Bounds on the lowest ²Σu⁺ and ⁴Πg levels of three electrons on charges 3/2, 1 and 3/2 (line, R = 1.25 bohr)

Three electrons move in the continuum around fixed point charges: X(1), X(2) and X(3) lie on a line in that order, with spacing R, where R = 1.25. In atomic units Ĥ = h₁ + h₂ + h₃ + 1/r₁₂ + 1/r₁₃ + 1/r₂₃, with h = −∇²/2 − (3/2)/r_X(1) − 1/r_X(2) − (3/2)/r_X(3). Energies omit the Coulomb energy among the centres, 2·(3/2)/1.25 + (9/4)/2.5 = 3.3. The point group is D∞h, of whose rotations about the z axis only multiples of 45° are used to sort the states. In each of the sectors ²Σu⁺ (transforming like z) and ⁴Πg (transforming like xz), the levels are E₀ ≤ E₁ ≤ …, with each multiplet counted once. Enclose E₀.

Bounds are rounded outwards (lower ones and ρ down, upper ones up). Percentage gaps come from the printed numbers.

The simplest bound unites the centres. With the hydrogen-like g_A = −∇²/2 − 4/r_A, h = (3/8)g_X(1) + (1/4)g_X(2) + (3/8)g_X(3), so dropping the repulsion and filling each g's shells gives at least −18 for doublets (1s² 2s) and −12 for quartets (1s 2s 2p). The states of h below −0.379 are counted by the eigenvalues above 1 of its Birman–Schwinger kernel. Expanding that in 1518 Sturmians, with a bound on the rest, shows that eigenvalue number 31 is at most 0.968, so there are only 30: 6×σg + 4×σu + 4×πu + 2×πg + 2×δg + δu + φu. Gaussian orbitals |i⟩ approximate those, and 3×σg + πg + 2×σu + 2×πu + δg more allow for correlation. Bounds on their residuals prove h ≥ Σ eᵢ|i⟩⟨i| − 0.379(1 − P), where P projects on all 43. These are the main ones used below, with their radius about the centre of charge, their mean inverse distance from each kind of centre (which shows where they sit) and their e:

orbital | √⟨r²⟩ | ⟨1/r_X(1)⟩ | ⟨1/r_X(2)⟩ | e
1σg | 1.20 | 0.94 | 1.23 | −2.8731
1σu | 1.55 | 1.09 | 0.77 | −2.3055
1πu | 2.02 | 0.53 | 0.63 | −1.3705
2σg | 2.02 | 0.75 | 0.91 | −1.3538
1πg | 2.8 | 0.44 | 0.43 | −0.9036
2σu | 3.5 | 0.41 | 0.37 | −0.8911
1δg | 3.3 | 0.34 | 0.37 | −0.7675
2πu | 4.3 | 0.29 | 0.33 | −0.6937
3σu | 4.3 | 0.30 | 0.29 | −0.5399
3πu | 4.5 | 0.27 | 0.27 | −0.5221
4πu | 7.4 | 0.18 | 0.20 | −0.4157

Without repulsion a configuration has its bare energy, the sum of its e. Bazley's projection restores part of the repulsion: by Cauchy–Schwarz, 1/r₁₂ is at least the operator that is (Q r₁₂ Q)⁻¹ on a set Q of orbital pairs and 0 elsewhere. One use of it is to split Ĥ into pairs, as half the sum of hᵢ + hⱼ + 2/rᵢⱼ. Each term is then above −4.238 (³Σu⁺) as a triplet and −4.416 (¹Σg⁺) as a singlet. That gives (3/4)(−4.238 − 4.416) ≥ −6.491 for doublets, which have on average 3/2 pairs of each kind, and (3/2)(−4.238) ≥ −6.357 for quartets, whose three pairs are all triplets. With the three projected repulsions kept together, a state with an electron outside P is only known to lie above the other two electrons' bound plus that electron's −0.379. That is a ceiling on the bounds, at −5.014 − 0.379 = −5.393 for doublets and −4.693 − 0.379 = −5.072 for quartets. With all pairs in Q, the sectors with the lowest bounds are:

sector | lowest configuration | bare | configurations | E₀ ≥
²Σu⁺ | (1σg)² 1σu | −2.8731 − 2.8731 − 2.3055 = −8.0517 | 1454 | −6.167
²Σg⁺ | 1σg (1σu)² | −2.8731 − 2.3055 − 2.3055 = −7.4841 | 1536 | −5.707
²Πu | (1σg)² 1πu | −2.8731 − 2.8731 − 1.3705 = −7.1167 | 2267 | −5.479
²Πg | (1σg)² 1πg | −2.8731 − 2.8731 − 0.9036 = −6.6498 | 2115 | ceiling
²Δg | (1σg)² 1δg | −2.8731 − 2.8731 − 0.7675 = −6.5137 | 1712 | ceiling
⁴Πg | 1σg 1σu 1πu | −2.8731 − 2.3055 − 1.3705 = −6.5491 | 1020 | −5.184
⁴Σu⁺ | 1σg 1σu 2σg | −2.8731 − 2.3055 − 1.3538 = −6.5324 | 638 | −5.151
⁴Πu | 1σg 1σu 1πg | −2.8731 − 2.3055 − 0.9036 = −6.0822 | 1050 | ceiling
⁴Σg⁺ | 1σg 1σu 2σu | −2.8731 − 2.3055 − 0.8911 = −6.0697 | 627 | ceiling
⁴Δu | 1σg 1σu 1δg | −2.8731 − 2.3055 − 0.7675 = −5.9461 | 745 | ceiling

The next bare energies in ²Σu⁺ are (1σg)² 2σu at −6.6373, 1σg 1σu 2σg at −6.5324 and (1σg)² 3σu at −6.2861. The next bare energies in ⁴Πg are 1σg 1σu 2πu at −5.8723, 1σg 1σu 3πu at −5.7007 and 1σg 1σu 4πu at −5.5943. With Q limited to pairs of the lowest orbitals (30 s in all), the ceiling and the first two levels' bounds are:

orbitals | ²Σu⁺ ceiling | E₀ ≥ | E₁ ≥ | ⁴Πg ceiling | E₀ ≥ | E₁ ≥
2 | −5.455 | −6.311 | −6.085 | −5.111 | −6.102 | −5.425
4 | −5.450 | −6.306 | −6.085 | −5.111 | −5.425 | −5.254
5 | −5.434 | −6.269 | −5.946 | −5.091 | −5.406 | −5.234
8 | −5.429 | −6.257 | −5.941 | −5.090 | −5.405 | −5.233
13 | −5.426 | −6.245 | −5.587 | −5.086 | −5.230 | −5.216
18 | −5.422 | −6.238 | −5.534 | −5.084 | −5.214 | −5.176
30 | −5.420 | −6.232 | ceiling | −5.083 | −5.209 | ceiling
36 | −5.413 | −6.204 | ceiling | −5.078 | −5.197 | ceiling
43 | −5.393 | −6.167 | ceiling | −5.072 | −5.184 | ceiling

For a normalized ψ of K symmetrized correlated Gaussians, λ = ⟨Ĥ⟩ is an upper bound and r = (Ĥ − λ)ψ is the residual. If λ < ρ ≤ E₁, then (Ĥ − E₀)(Ĥ − ρ) ≥ 0, which gives Temple's E₀ ≥ λ − ‖r‖²/(ρ − λ). Even with half its kinetic energy, h is certified to stay above −4. So with T the electrons' kinetic energy and any s > 0, Ĥ + c ≥ (T + s)/2 for c = 12 + s/2. Dividing the product by Ĥ + c discounts the residual's short wavelengths, and gives the weighted bound E₀ ≥ λ − μ(ρ + c)/(ρ − λ) for a certified μ ≥ 2⟨r|(T + s)⁻¹|r⟩. Both norms are rounded up far enough to cover the rounding of λ.

²Σu⁺ has ρ = −5.393, s = 2 and c = 13:

K | λ | ‖r‖² | μ | Temple's bound | weighted bound | seconds
4 | −6.018 | 3.88 | 0.172 | −12.23 | −8.112 | 0.4
8 | −6.073 | 2.69 | 0.0753 | −10.03 | −6.916 | 0.7
16 | −6.102 | 1.76 | 0.0292 | −8.59 | −6.416 | 1.5
32 | −6.1115 | 1.06 | 0.00931 | −7.59 | −6.2101 | 3.8
64 | −6.1149 | 0.530 | 0.00238 | −6.850 | −6.1400 | 13
128 | −6.11573 | 0.287 | 0.000492 | −6.513 | −6.12091 | 66
256 | −6.11589 | 0.156 | 0.000111 | −6.332 | −6.11706 | 250

In the last row ρ − λ = 0.72289, so the weighted bound subtracts 0.000111·7.607/0.72289 ≤ 0.00117.

⁴Πg has ρ = −5.072, s = 2 and c = 13 (its Gaussians also reach ⁴Φg, which Bazley's bound puts above −5.072):

K | λ | ‖r‖² | μ | Temple's bound | weighted bound | seconds
2 | −5.055 | 3.29 | 0.178 | no bound | no bound | 0.3
4 | −5.118 | 2.22 | 0.0722 | −53.4 | −17.562 | 0.6
8 | −5.151 | 1.53 | 0.0365 | −24.6 | −8.814 | 1.3
16 | −5.165 | 0.956 | 0.0151 | −15.5 | −6.453 | 3.6
32 | −5.171 | 0.650 | 0.00414 | −11.74 | −5.503 | 12
64 | −5.1729 | 0.355 | 0.00126 | −8.70 | −5.2720 | 41
128 | −5.1733 | 0.214 | 0.000311 | −7.29 | −5.1977 | 140

In the last row ρ − λ = 0.1013, so the weighted bound subtracts 0.000311·7.928/0.1013 ≤ 0.0244.

Here are the lower bounds together. In brackets is each one's gap to the best upper bound, relative to the ionization energy (the ion's ground energy, from a separate trial function, less this level's upper bound: −4.993 + 6.115 = 1.122 for ²Σu⁺) and the mean electron repulsion (1.235 for ⁴Πg).

method | ²Σu⁺ | ⁴Πg
united centres | −18 (1059%) | −12 (553%)
bare | −8.0517 (173%) | −6.5491 (111%)
pairs | −6.491 (33%) | −6.357 (96%)
Bazley, 43 orbitals | −6.167 (4.6%) | −5.184 (0.87%)
Temple | −6.332 (19%) | −7.29 (171%)
weighted | −6.11706 (0.10%) | −5.1977 (2.0%)
E₀ ∈ | [−6.11706, −6.11589] | [−5.184, −5.1733]

⁴Πg − ²Σu⁺ is in [0.93189, 0.94376], and the first row whose bound on ⁴Πg proves that order is "Bazley, 43 orbitals". Adding 3.3 for the centres puts ²Σu⁺ below −2.815, at least 0.065 below separated centres with one 1s electron on a charge 3/2, one 1s electron on another charge 3/2 and one 1s electron on a charge 1 (−9/8 − 9/8 − 1/2 = −2.75), which is not the only way to break up. Adding 3.3 for the centres puts ⁴Πg above −1.884, at least 0.866 above separated centres with one 1s electron on a charge 3/2, one 1s electron on another charge 3/2 and one 1s electron on a charge 1. The lowest doublet is ²Σu⁺, as the same methods give ²Σg⁺ ≥ −5.707, ²Πu ≥ −5.479 and at least −5.393 in every other sector. The lowest quartet is ⁴Πg, as the same methods give ⁴Σu⁺ ≥ −5.151 and at least −5.072 in every other sector. The last trial functions have these means, which are not bounds (Σ runs over the electrons or their pairs, and equivalent centres are averaged):

state | kinetic energy | r₁₂ | Σ1/rᵢⱼ | Σ1/r_X(1) | Σ1/r_X(2)
²Σu⁺ | 3.361 | 2.15 | 1.762 | 2.797 | 2.847
⁴Πg | 3.128 | 2.84 | 1.235 | 2.409 | 2.308